Quantum Max Cut on a graph with 8 vertices and 13 edges

On 8 qubits, hᵢⱼ = (1 − SWAPᵢⱼ)/2 projects on a singlet. Bound the top eigenvalue λ of Σ hᵢⱼ over the 13 edges 1–2, 1–4, 2–3, 2–4, 3–4, 3–7, 4–5, 4–7, 5–6, 5–7, 6–7, 6–8, 7–8.

Bounds are rounded outwards (lower ones down, upper ones up). Percentages come from the printed bounds, and the share of λ that the matching achieves is rounded down.

Any state's score bounds λ from below. A maximum cut, {1,3,5,8} | {2,4,6,7}, misses 2–4, 4–7, 6–7, and scores 10/2 as a product state. Singlets on the matching 1–2, 3–7, 4–5, 6–8 leave 1/4 on the other edges, and score 4 + 9/4 = 6.25.

From above, a star of d edges has Σh ≤ (d+1)/2, so the positive parts of 2⟨h⟩ − 1 form a fractional matching. Its dual, yᵢ + yⱼ ≥ 1 with y = 1/2 on every vertex, gives λ ≤ (13 + 4)/2 = 8.5.

Squares of Hermitian operators are nonnegative, and expand by h² = h and {hᵢⱼ, hᵢₖ} = (hᵢⱼ + hᵢₖ − hⱼₖ)/2. Images are under (1 8)(2 6)(3 5)(4 7).
  (3 − 2(h₁₂ + h₂₃))² = 9 − 6(h₁₂ + h₂₃) − 2h₁₃, weight 9, 2 images
  (8 − 5h₂₃ − 4(h₃₄ + h₃₇))² = 64 − 35h₂₃ − 30(h₃₄ + h₃₇) − 10(h₂₄ + h₂₇) − 8h₄₇, weight 6, 2 images
  (8 − 4(h₁₄ + h₄₇) − 3(h₃₄ + h₄₅))² = 64 − 28(h₁₄ + h₄₇) − 22.5(h₃₄ + h₄₅) − 6(h₁₃ + h₁₅ + h₃₇ + h₅₇) − 8h₁₇ − 4.5h₃₅, weight 2, 2 images
  (3 − 2(h₁₂ + h₁₄ + h₂₄))² = 9 − 6(h₁₂ + h₁₄ + h₂₄), weight 35, 2 images
  (3 − 2(h₃₄ + h₃₇ + h₄₇))² = 9 − 6(h₃₄ + h₃₇ + h₄₇), weight 5, 2 images
The weighted sum is ≥ 0, with constant 2×9×9 + 2×6×64 + 2×2×64 + 2×35×9 + 2×5×9 = 1906. Dropping non-edges, each coefficient of −h should reach 267:
  1–2, 6–8: 9×6 + 35×6 = 264, short by 3 each
  1–4, 7–8: 2×28 + 35×6 = 266, short by 1 each
  2–3, 5–6: 9×6 + 6×35 = 264, short by 3 each
  2–4, 6–7: 6×10 + 35×6 = 270
  3–4, 5–7: 6×30 + 2×22.5 + 2×6 + 5×6 = 267
  3–7, 4–5: 6×30 + 2×6 + 2×22.5 + 5×6 = 267
  4–7: 2×6×8 + 2×2×28 + 2×5×6 = 268
Since h ≤ 1, λ ≤ (1906 + 14)/267 < 7.1911.

Diagonalization certifies 6.89662 ≤ λ ≤ 6.89663. Measured from the lower end, the stars are 23% off and these squares 4.3%. At level k of a hierarchy, a semidefinite program finds the best sum of squares of degree-k polynomials in Paulis or swaps:
  Pauli level 1 (16 moments): λ ≤ 8.7469, 27% off
  swap level 1 (130 moments): λ ≤ 6.9413, 0.65% off
  Pauli level 2 (130 moments, 0.1 s): λ ≤ 6.8990, 0.035% off
  swap level 1 plus products of two edges (320 moments, 0.3 s): λ ≤ 6.89663, <0.001% off

Uncertified ⟨h⟩ at swap level 1 (in brackets, the top eigenstate), for one edge of each symmetry class: 0.71 (0.75) on 1–2, 0.73 (0.72) on 1–4, 0.74 (0.71) on 2–3, 0.06 (0.01) on 2–4, 0.61 (0.68) on 3–4, 0.54 (0.51) on 3–7, 0.17 (0.12) on 4–7. The relaxation puts 4.011 on the 10 pairs within {1,2,3,4,7}, where a total spin ≥ 1/2 allows (5 − 1)(5 + 3)/8 = 4. That constraint with its symmetry images gives 6.9401, closing 3% of the gap.

Total spin 4 scores 0. For each lower total spin S, the top eigenvalue, and its bound from swap level 1 with ⟨hS²⟩ = S(S+1)⟨h⟩ imposed:
  S = 3, irrep [7,1], dimension 8 − 1 = 7: x/2 ≈ 3.216, where x⁴ − 14x³ + 65x² − 114x + 58 = 0; bound 3.216
  S = 2, irrep [6,2], dimension 28 − 8 = 20: 5.181; bound 5.289
  S = 1, irrep [5,3], dimension 56 − 28 = 28: 6.328; bound 6.478
  S = 0, irrep [4,4], dimension 70 − 56 = 14: 6.897; bound 6.925
Only S = 0 has a bound reaching λ.

By the printed squares alone, the matching achieves 6.25/7.1911 ≥ 86.9% of λ.